Counting the bound states of the well 1/(1 + r²)⁴

In the continuum in three dimensions, H = −∇² + V(r) (ħ = 1, mass ½), with V(r) = −300/(1 + r²)⁴. For E = 0, −60 and −130, limit the number N(ℓ) of levels below E with angular momentum ℓ, and the total Σ(2ℓ + 1)N(ℓ).

Limits and their constants are rounded outwards to the digits shown (lower ones down, upper ones up), before being turned into whole counts. The tables' limits and the percentages come from the printed numbers.

In t = ln r, N(ℓ) counts the levels of −d²/dt² − q below −λ², where λ = ℓ + ½ and q = r²(E − V). At E = 0, q = 300r²/(1 + r²)⁴, which peaks at r ≈ 0.58. As q ≤ 31.65 ≤ 6.5², only ℓ ≤ 5 can count (Hardy). Each nodal interval needs its own share of ∫q₊^p dt, where q₊ = max(q, 0) (Bargmann for p = 1, otherwise Glaser–Martin–Grosse–Thirring):
∫q₊ dt = 50, times 1/2, gives N ≤ 25.00/λ
∫q₊² dt = 7500/7 ≈ 1071.4, times 3/16, gives N ≤ 200.9/λ³
∫q₊⁴ dt = 67500000/91 ≈ 741760, times 945/8192, gives N ≤ 85570/λ⁷
∫√q₊ dt = 5π√3/2 ≈ 13.6035, times 2/π, gives N ≤ 8.67, as V is monotonic (Calogero–Cohn)
Solvable wells in t, with y ∝ r^b, give both limits. Morse's c + A(2y − y²) has ⌈(√A − √(λ² − c))/|b| − ½⌉ levels. Pöschl and Teller's c + Ay/(1 + y)² has ⌈(√(A + b²/4) − 2√(λ² − c))/b − ½⌉ levels. A negative count means none. Interval arithmetic proves:
(a) Aimed at ℓ = 4, y = √(r/0.58) allows q ≥ −128.94 + 160(2y − y²), so N ≥ ⌈24.798 − 2√(λ² + 128.94)⌉.
(b) Aimed at ℓ = 0, y = (r/0.49)^(5/2) allows q ≥ −1.36 + 116y/(1 + y)², so N ≥ ⌈3.837 − 4√(λ² + 1.36)/5⌉.
(c) Aimed at ℓ = 4, y = (r/0.56)³ allows q ≤ 7.58 + 100y/(1 + y)², so N ≤ ⌈2.871 − 2√(λ² − 7.58)/3⌉ for λ² > 7.58.
(d) Aimed at ℓ = 0, y = (r/0.48)^(5/2) allows q ≤ 0.2 + 160y/(1 + y)², so N ≤ ⌈4.585 − 4√(λ² − 0.2)/5⌉.
The table has the three integral limits that depend on λ, which are to be rounded down, and the lettered ones, which are to be rounded up. Then come the range that all the limits prove, Calogero and Cohn's included, and the true N from a validated node count.
ℓ | p=1 | p=2 | p=4 | (a) | (b) | (c) | (d) | proved | N
0 | 50.0 | 1610 | 11000000 | 2.06 | 2.82 | none | 4.41 | 3–5 | 4
1 | 16.7 | 59.6 | 5010 | 1.89 | 2.31 | none | 3.44 | 3–4 | 3
2 | 10.0 | 12.9 | 141 | 1.54 | 1.63 | none | 2.62 | 2–3 | 3
3 | 7.15 | 4.69 | 13.3 | 1.03 | 0.88 | 1.44 | 1.81 | 2 | 2
4 | 5.56 | 2.21 | 2.29 | 0.36 | 0.11 | 0.50 | 1.01 | 1 | 1
5 | 4.55 | 1.21 | 0.57 | −0.44 | −0.67 | −0.30 | 0.20 | 0 | 0
The total, 51, is bracketed by 3 + 9 + 10 + 14 + 9 = 45 and 5 + 12 + 15 + 14 + 9 = 55. For ℓ ≤ 5, Bargmann alone allows 286, and all the integrals 118. Numerically, as λ rises from ½, N drops at λ ≈ 1.2215, 2.5295, 3.7984 and 5.0403. These have Σλ ≈ 12.5897 and Σλ³ ≈ 200.857, which are 50% and 99.98% of their Lieb–Thirring limits, 25.00 and 200.9.

At E = −60, q = 60r²(5/(1 + r²)⁴ − 1), which peaks at r ≈ 0.42 and vanishes at 0.704. As q ≤ 17.06 ≤ 4.5², only ℓ ≤ 3 can count. The integrals are about 20.186, 236.46, 48066 and 7.3831, so N ≤ 10.10/λ, 44.34/λ³, 5545/λ⁷ and 4.71.
(a) Aimed at ℓ = 2, y = (r/0.42)^(5/4) allows q ≥ −7.58 + 24(2y − y²), so N ≥ ⌈3.419 − 4√(λ² + 7.58)/5⌉.
(b) Aimed at ℓ = 0, y = (r/0.42)^(3/2) allows q ≥ −1.31 + 16(2y − y²), so N ≥ ⌈13/6 − 2√(λ² + 1.31)/3⌉.
(c) Aimed at ℓ = 2, y = (r/0.38)⁴ allows q ≤ 3.88 + 64y/(1 + y)², so N ≤ ⌈1.562 − √(λ² − 3.88)/2⌉ for λ² > 3.88.
(d) Aimed at ℓ = 0, y = (r/0.37)^(5/2) allows q ≤ 0.12 + 72y/(1 + y)², so N ≤ ⌈2.931 − 4√(λ² − 0.12)/5⌉.
ℓ | p=1 | p=2 | p=4 | (a) | (b) | (c) | (d) | proved | N
0 | 20.2 | 355 | 710000 | 1.18 | 1.33 | none | 2.65 | 2–3 | 2
1 | 6.74 | 13.2 | 325 | 0.91 | 0.90 | none | 1.77 | 1–2 | 2
2 | 4.04 | 2.84 | 9.09 | 0.44 | 0.33 | 0.80 | 0.96 | 1 | 1
3 | 2.89 | 1.04 | 0.87 | −0.15 | −0.29 | 0.12 | 0.15 | 0 | 0
The total, 13, is bracketed by 2 + 3 + 5 = 10 and 3 + 6 + 5 = 14.

At E = −130, q = 300r²/(1 + r²)⁴ − 130r², which peaks at r ≈ 0.32 and vanishes at 0.482. As q ≤ 7.5 ≤ 3.5², only ℓ ≤ 2 can count. The integrals are about 8.1815, 41.543, 1615.9 and 4.5967, so N ≤ 4.091/λ, 7.790/λ³, 186.5/λ⁷ and 2.93.
(a) Aimed at ℓ = 0, y = (r/0.32)² allows q ≥ −0.03 + 7.5(2y − y²), so N ≥ ⌈0.869 − √(λ² + 0.03)/2⌉.
(b) Aimed at ℓ = 2, y = r/0.32 allows q ≤ 7.5(2y − y²), so N ≤ ⌈2.239 − λ⌉.
(c) Aimed at ℓ = 0, y = (r/0.25)³ allows q ≤ 0.13 + 37.2y/(1 + y)², so N ≤ ⌈1.594 − 2√(λ² − 0.13)/3⌉.
ℓ | p=1 | p=2 | p=4 | (a) | (b) | (c) | proved | N
0 | 8.19 | 62.4 | 23900 | 0.60 | 1.74 | 1.37 | 1–2 | 1
1 | 2.73 | 2.31 | 10.92 | 0.11 | 0.74 | 0.63 | 1 | 1
2 | 1.64 | 0.50 | 0.31 | −0.39 | −0.26 | −0.05 | 0 | 0
The total, 4, is bracketed by 1 + 3 = 4 and 2 + 3 = 5.